Local-energy lower bounds in the ¹S sector of (μ⁻, μ⁻, t)

Particles 1 and 2 are muons of mass 1, and 3 is a triton of mass 26.58, idealized as nonrelativistic point charges in continuous space. With ħ, e and the muon's mass set to 1,
H = p₁²/2 + p₂²/2 + p₃²/53.16 − 1/r₁ − 1/r₂ + 1/r₁₂,
where r₁ and r₂ are measured from particle 3 and p₃ = −p₁ − p₂.
The ¹S sector has L = 0, even parity and symmetry in the positions of 1 and 2. Its continuum starts at E∞ = −0.48187092…, the 1s energy of (μ⁻, t), whose reduced mass is about 0.9637. Bound the bottom E₁ of its spectrum from below without knowing any higher level, with gaps relative to |E∞|.

Bounds and the final range are rounded outwards (lower ends down, upper ends up). Gaps come from the printed numbers.

Barta's inequality. Take φ = exp(−S), which needn't be normalizable. Writing ψ = φf gives ⟨H⟩ = ∫ |φ|² Σᵢ|∇ᵢf|²/(2mᵢ) + ⟨Hφ/φ⟩, so E₁ is at least the infimum of the local energy Hφ/φ = V + Σᵢ(ΔᵢS − |∇ᵢS|²)/(2mᵢ). The poles of the potential V cancel if S's slope in each distance is exactly that pair's reduced mass times its attraction, here (1329/1379) × 1 and −0.5 × 1. That gives S₀ ≈ 0.963742r₁ + 0.963742r₂ − 0.5r₁₂ and, with θᵢ the angle at particle i,
Hφ/φ ≈ −1.214 + 0.482 cos θ₁ + 0.482 cos θ₂ − 0.035 cos θ₃.
This is least on a straight line, since a stationary triangle would need all three cosines' coefficients to share a strict sign. With particle 1, 2 or 3 in the middle it is −1.249, −1.249 or −0.215, so E₁ ≥ −1.25. Dropping the repulsion and p₃² gives −1, which is better. From above, 154 Hylleraas terms give E₁ ≤ −0.50754.

Cubic corrections. Take S = S₀ + P/(ℓ² + r₁² + r₂²) with ℓ = 3, where the cubic P leaves those slopes unchanged wherever two particles meet. Hφ/φ is concave in P, so the best P solves a convex problem. Its terms were dropped one at a time, always the one least missed on a sample of triangles. The table admits them in the reverse order, and gives the best bound so far:
term added | E₁ ≥ | gap/|E∞|
(r₁ + r₂)(r₁r₂ − r₁₂²) | −1.25 | 1.5
r₁₂² | −1.004 | 1.0
(r₁³ + r₂³) | −0.817 | 0.64
r₁₂³ | −0.804 | 0.62
[r₁r₂(r₁ + r₂ − r₁₂) + r₁₂(r₁² + r₂²)/2] | −0.721 | 0.44
(r₁² + r₂²) | −0.691 | 0.38
With all the terms, ℓ = 0.4 gives −0.804, ℓ = 1 gives −0.753 and ℓ = 8 gives −0.794.

Certificates. Clearing denominators turns Hφ/φ − E into a polynomial of degree 11, and its Bernstein coefficients are checked to be nonnegative on boxes of size and shape that cover all triangles, however large. With P's coefficients rounded, which can cost a little,
P = 0.56r₁₂² − 0.25(r₁ + r₂)(r₁r₂ − r₁₂²) proves E₁ ≥ −1.008;
P = 0.91r₁₂² − 0.36(r₁³ + r₂³) − 0.12(r₁ + r₂)(r₁r₂ − r₁₂²) proves E₁ ≥ −0.82;
P = 0.84(r₁² + r₂²) + 0.53r₁₂² − 0.69(r₁³ + r₂³) − 0.27r₁₂³ − 0.45(r₁ + r₂)(r₁r₂ − r₁₂²) + 0.49[r₁r₂(r₁ + r₂ − r₁₂) + r₁₂(r₁² + r₂²)/2] proves E₁ ≥ −0.699. On a few triangles, the local energy of S₀ compares as follows with that for the last P, whose three parts use the unrounded slopes:
r₁, r₂, r₁₂ | Hφ/φ for S₀ | S's three slopes | V | terms linear in S | quadratic term | Hφ/φ
1, 2, 2 | −0.68 | 0.976, 0.742, −0.177 | −1.00 | 1.10 | −0.66 | −0.56
1, 5, 4 | −1.25 | 0.997, 0.280, −0.0200 | −0.95 | 1.05 | −0.58 | −0.48
2, 3, 4 | −0.45 | 0.883, 0.591, −0.0670 | −0.58 | 0.43 | −0.51 | −0.66
2, 10, 10 | −0.70 | 1.06, 0.227, −0.0285 | −0.50 | 0.55 | −0.60 | −0.55
3, 4, 5 | −0.54 | 0.761, 0.483, −0.00603 | −0.38 | 0.22 | −0.42 | −0.58
4, 5, 1 | −1.25 | 0.756, 0.497, −0.328 | 0.55 | −0.32 | −0.63 | −0.40

What holds the cubic bound down at ℓ = 3. The dual optimum (uncertified) is a distribution over the triangles where Hφ/φ is least, here with r₁ ≤ r₂. Each row merges nearby triangles and shows the heaviest:
weight | r₁, r₂, r₁₂
56% | 2.26, 2.26, 3.86
13% | 0.883, 0.883, ≈ 0 (flat)
12% | infinitely large, as 1.00 : 1.00 : ≈ 0 (flat)
10% | ≈ 0, 1.95, 1.95 (flat)
9% | infinitely large, as ≈ 0 : 1.00 : 1.00 (flat)
< 1% | all others

Higher degrees. Take S = S₀ + P/(ℓ² + r₁² + r₂²)ⁿ, with P of degree 2n + 1 and ℓ from a coarse scan:
n | coefficients | ℓ | E₁ ≥ | gap/|E∞| | seconds
1 | 6 | 3 | −0.691 | 0.38 | 0.4
2 | 23 | 3 | −0.5441 | 0.076 | 2
3 | 55 | 3 | −0.51568 | 0.017 | 8
4 | 106 | 3 | −0.50923 | 0.0035 | 30
So −0.50923 ≤ E₁ ≤ −0.50754. The binding energy lies between 0.02566 and 0.02736.